Anisotropic Rabi model with a Stark term: lowest level of a sector

A doublet (σz = ±1, σ₊ = σ₋† = |↑⟩⟨↓|) couples to an untruncated oscillator a. In units of a's quantum,
H = a†a + 0.1σz + 0.5σz a†a + (aσ₊ + a†σ₋) + 0.6(a†σ₊ + aσ₋).
Enclose the lowest energy E among the states that H connects to |0,↑⟩ (no quanta).

Bounds are rounded outwards (lower ones down, upper ones up). Gaps, misses and percentage errors come from the printed numbers.

aσ₋ annihilates |0,↑⟩, and a†σ₋ and a†σ₊ alternately generate |0,↑⟩, |1,↓⟩, |2,↑⟩, |3,↓⟩, |4,↑⟩, …. In this chain d(n) = ⟨n|H|n⟩ and β(n) = ⟨n−1|H|n⟩², counting sites from 0.
|2j,↑⟩: d(2j) = 2j + 0.1 + 0.5(2j) = 3j + 0.1, β(2j) = 0.36(2j).
|2j+1,↓⟩: d(2j+1) = (2j+1) − 0.1 − 0.5(2j+1) = j + 0.4, β(2j+1) = 2j+1.
Thus d = 0.1, 0.4, 3.1, 1.4, 6.1, 2.4, 9.1, 3.4, … and β = 0, 1, 0.72, 3, 1.44, 5, 2.16, 7, ….

For any weight q > 0, a link can lower the energy by at most qψ(n)² + (β/q)ψ(n−1)², by a completed square. So H ≥ diag R, with R(n) = d(n) − q(n) − β(n+1)/q(n+1) and q(0) = 0. The weights q(2j) = 0.5(2j) and q(2j+1) = 0.5(2j+1) give
R(2j) = 3j + 0.1 − 0.5(2j) − 2 = 2j − 1.9,
R(2j+1) = j + 0.4 − 0.5(2j+1) − 0.72 = −0.82.
So R = −1.9, −0.82, 0.1, −0.82, 2.1, … and E ≥ R(0) = −1.9.

Now keep sites 0 to 6 exact. For the tail, q(2j) = 0.4(2j) and q(2j+1) = 0.4(2j+1) give
R(2j) = 3j + 0.1 − 0.4(2j) − 2.5 = 2.2j − 2.4,
R(2j+1) = j + 0.4 − 0.4(2j+1) − 0.9 = 0.2j − 0.9.
Beyond site 6, R(n) ≥ R(7) = −0.3 ≥ x = −0.895, so there the pivots of H − x, eliminated inwards by p(n) = d(n) − x − β(n+1)/p(n+1), are at least q(n). From q(7) = 2.8, rounding down:
p(6): 9.995 − 7/2.8 → 7.495
p(5): 3.295 − 2.16/7.495 → 3.006
p(4): 6.995 − 5/3.006 → 5.331
p(3): 2.295 − 1.44/5.331 → 2.024
p(2): 3.995 − 3/2.024 → 2.512
p(1): 1.295 − 0.72/2.512 → 1.008
p(0): 0.995 − 1/1.008 → 0.002
All are positive, so E ≥ −0.895. The state ψ = (50, −50, 17, −14, 3, −2) has Σψ² = 5498 and Σdψ² = 250 + 1000 + 895.9 + 274.4 + 54.9 + 9.6 = 2484.8, and the links subtract 2(2500√1 + 850√0.72 + 238√3 + 42√1.44 + 6√5) ≥ 7394.5, so ⟨H⟩ ≤ (2484.8 − 7394.5)/5498 ≤ −0.892.

The coupling lowers the level by S = d(0) − E ≈ 0.993. Each row is a separate certificate, whose pivots keep more digits than the worked ones.
last site kept | lower (pivots) | upper (chain cut there) | gap/S | time
1 | −1.25 | −0.76 | 0.49 | 2 ms
2 | −0.99 | −0.84 | 0.15 | 3 ms
4 | −0.8954 | −0.8910 | 0.0044 | 3 ms
6 | −0.893413 | −0.893338 | 7.6e-5 | 3 ms
8 | −0.89338444 | −0.89338369 | 7.6e-7 | 4 ms
10 | −0.8933841893 | −0.8933841844 | 4.9e-9 | 5 ms

The bound −1.9 misses by 101% of S, of which 64% is ⟨R⟩ − R(0) and 36% the dropped squares. Uncertified, ⟨a†a⟩ ≈ 0.680 and ⟨σz⟩ ≈ 0.021.

Second-order perturbation theory about site 0 gives 0.1 − 1/0.3 ≈ −3.233, which is too low by 236% of S. Fourth order adds (1/0.3²)(1/0.3 − 0.72/3) ≈ 34.370, and the sum, 31.137, is too high by 3226% of S. Without the even links (rotating-wave approximation) the lowest level is in the pair |0,↑⟩, |1,↓⟩, at 0.25 − √(0.15² + 1) ≈ −0.7612, which is too high by 13% of S.

With the couplings scaled by λ, new round weights, and the miss and S taken from each row's upper bound:
λ | bound from the least R | E | its miss/S
0.25 | −0.1150 | [−0.0453, −0.0452] | 48%
0.5 | −0.400 | [−0.295, −0.294] | 27%
1.5 | −4.40 | [−1.70, −1.69] | 151%
2 | −7.90 | [−2.85, −2.84] | 172%
3 | −17.90 | [−6.27, −6.26] | 183%